Band bottom of a tetragonal array of quantum dots with space group P4/mmm

A particle in the infinite continuum has H = −∇²/(4π²) + V. The cell is spanned by perpendicular vectors of lengths 1, 1 and 0.8. With centres in fractional coordinates, V = −0.5 in a cube of side 0.4 (parallel to the axes) centred at (1/2, 1/2, 1/2); and V = 0 elsewhere. Bound its least energy E₀.

Bounds are rounded outwards (lower ones down, upper ones up), and each term in a sum's upper bound is rounded up. Percentage widths come from the printed numbers.

The cubes fill f = 0.4³/0.8 ≈ 0.08000 of the cell. So ⟨V⟩ ≈ −0.040000, its variance is σ² ≈ 0.01840, and −0.5 ≤ E₀ ≤ −0.04000. Wave vectors are listed in the reciprocal basis, so exp(2πi G·r) is periodic for integers G = (h, j, l), and |G|² = h² + j² + 1.5625l². The ground state is periodic, and every wave but the constant has kinetic energy t = |G|² ≥ 1. Temple's bound is ⟨V⟩ − σ²/(1 − 0.5 − ⟨V⟩) ≥ −0.0741. Capping all those t at 1 lowers H to 1 + V minus the projector on the constant. So E is a lower bound if 1 + V − E is positive, with harmonic mean at least 1. At E = −0.07016 that mean is 1/(0.08/0.57016 + 0.92/1.07016) ≈ 1.000004.

The Fourier coefficients are V(G) = V f F S, where F is the product of sin x/x at x = π × side × each Cartesian component of G, and S is the mean of exp(−2πi G·r) over the centres. Let w sum |V(G)|² over a set of equivalent G, so that by Parseval the w total σ². Off the constant, H ≥ t − 0.5, so by the Schur complement any E below 0.5 with Σ w/(t − 0.5 − E) ≤ ⟨V⟩ − E is a lower bound. Try E = −0.05233, with F and w calculated from unrounded values:

G | count | t | F | S | w | w/(t − 0.44767) ≤
(1, 0, 0) | 4 | 1 | 0.757 | −1 | 0.003666 | 0.006638
(0, 0, 1) | 2 | 1.5625 | 0.637 | −1 | 0.001297 | 0.001164
(1, 1, 0) | 4 | 2 | 0.573 | 1 | 0.002100 | 0.001353
(1, 0, 1) | 8 | 2.5625 | 0.482 | 1 | 0.0029714 | 0.001406
(1, 1, 1) | 8 | 3.5625 | 0.365 | −1 | 0.001702 | 0.000547
(2, 0, 0) | 4 | 4 | 0.234 | 1 | 0.000350 | 0.000099
(2, 1, 0) | 8 | 5 | 0.177 | −1 | 0.000401 | 0.000089
(2, 0, 1) | 8 | 5.5625 | 0.149 | −1 | 0.000284 | 0.000056

The remaining 0.00563, or 31% of σ², has t ≥ 6.25 and adds at most 0.000971. The total, 0.012323, is under ⟨V⟩ − E ≥ 0.012329, so E₀ ≥ −0.05233, which beats −0.07016.

Now keep all waves below t = Λ, and write [g] for a function's matrix in them. Schur's bound subtracts ([V²] − [V]²)/(Λ − 0.5 − E) from [V]. Capping the kinetic energy at Λ replaces [V] by [1/(Λ + V − E)]⁻¹ − Λ + E, since a positive g is at least [1/g]⁻¹. Either way, E is a lower bound if t plus that matrix has no eigenvalue below E.

waves | Λ | Ritz (upper) | Schur | capped | width/(⟨V⟩ − E₀) | time
1 | 1 | −0.040 | −0.073 | −0.071 | 336% | 10 ms
19 | 3.56 | −0.0478 | −0.0516 | −0.0513 | 38% | 6 ms
47 | 6.25 | −0.0489 | −0.0502 | −0.0502 | 14% | 7 ms
153 | 13 | −0.04906 | −0.04956 | −0.04955 | 5.3% | 33 ms
395 | 24.25 | −0.04921 | −0.04938 | −0.04938 | 1.8% | 0.2 s
1011 | 45 | −0.049239 | −0.049303 | −0.049302 | 0.68% | 2.5 s

So −0.049302 ≤ E₀ ≤ −0.049239. The table's percentages take ⟨V⟩ − E₀ as 0.009239. From 153 waves on, the width falls about as Λ^−1.7. The Ritz state has kinetic energy 0.011, and 12% of its weight in the cubes, which fill 8.0%.

Second-order perturbation theory has Σw/t ≈ 0.003666 + 0.000830 + 0.001050 + 0.001160 + 0.000478 + 0.000088 + 0.000080 + 0.000051, plus at most 0.000901. Its energy, in [−0.04831, −0.04740], is provably too high.

At other strengths:

V scaled by | ⟨V⟩ | capped, one wave | E₀ from 395 waves
−1 | 0.04000 | 0.02715 | [0.033456, 0.033553]
0.25 | −0.01000 | −0.01129 | [−0.010507, −0.010498]
1 | −0.04000 | −0.07016 | [−0.04938, −0.04921]
4 | −0.16000 | −1.14032 | [−0.4383, −0.4325]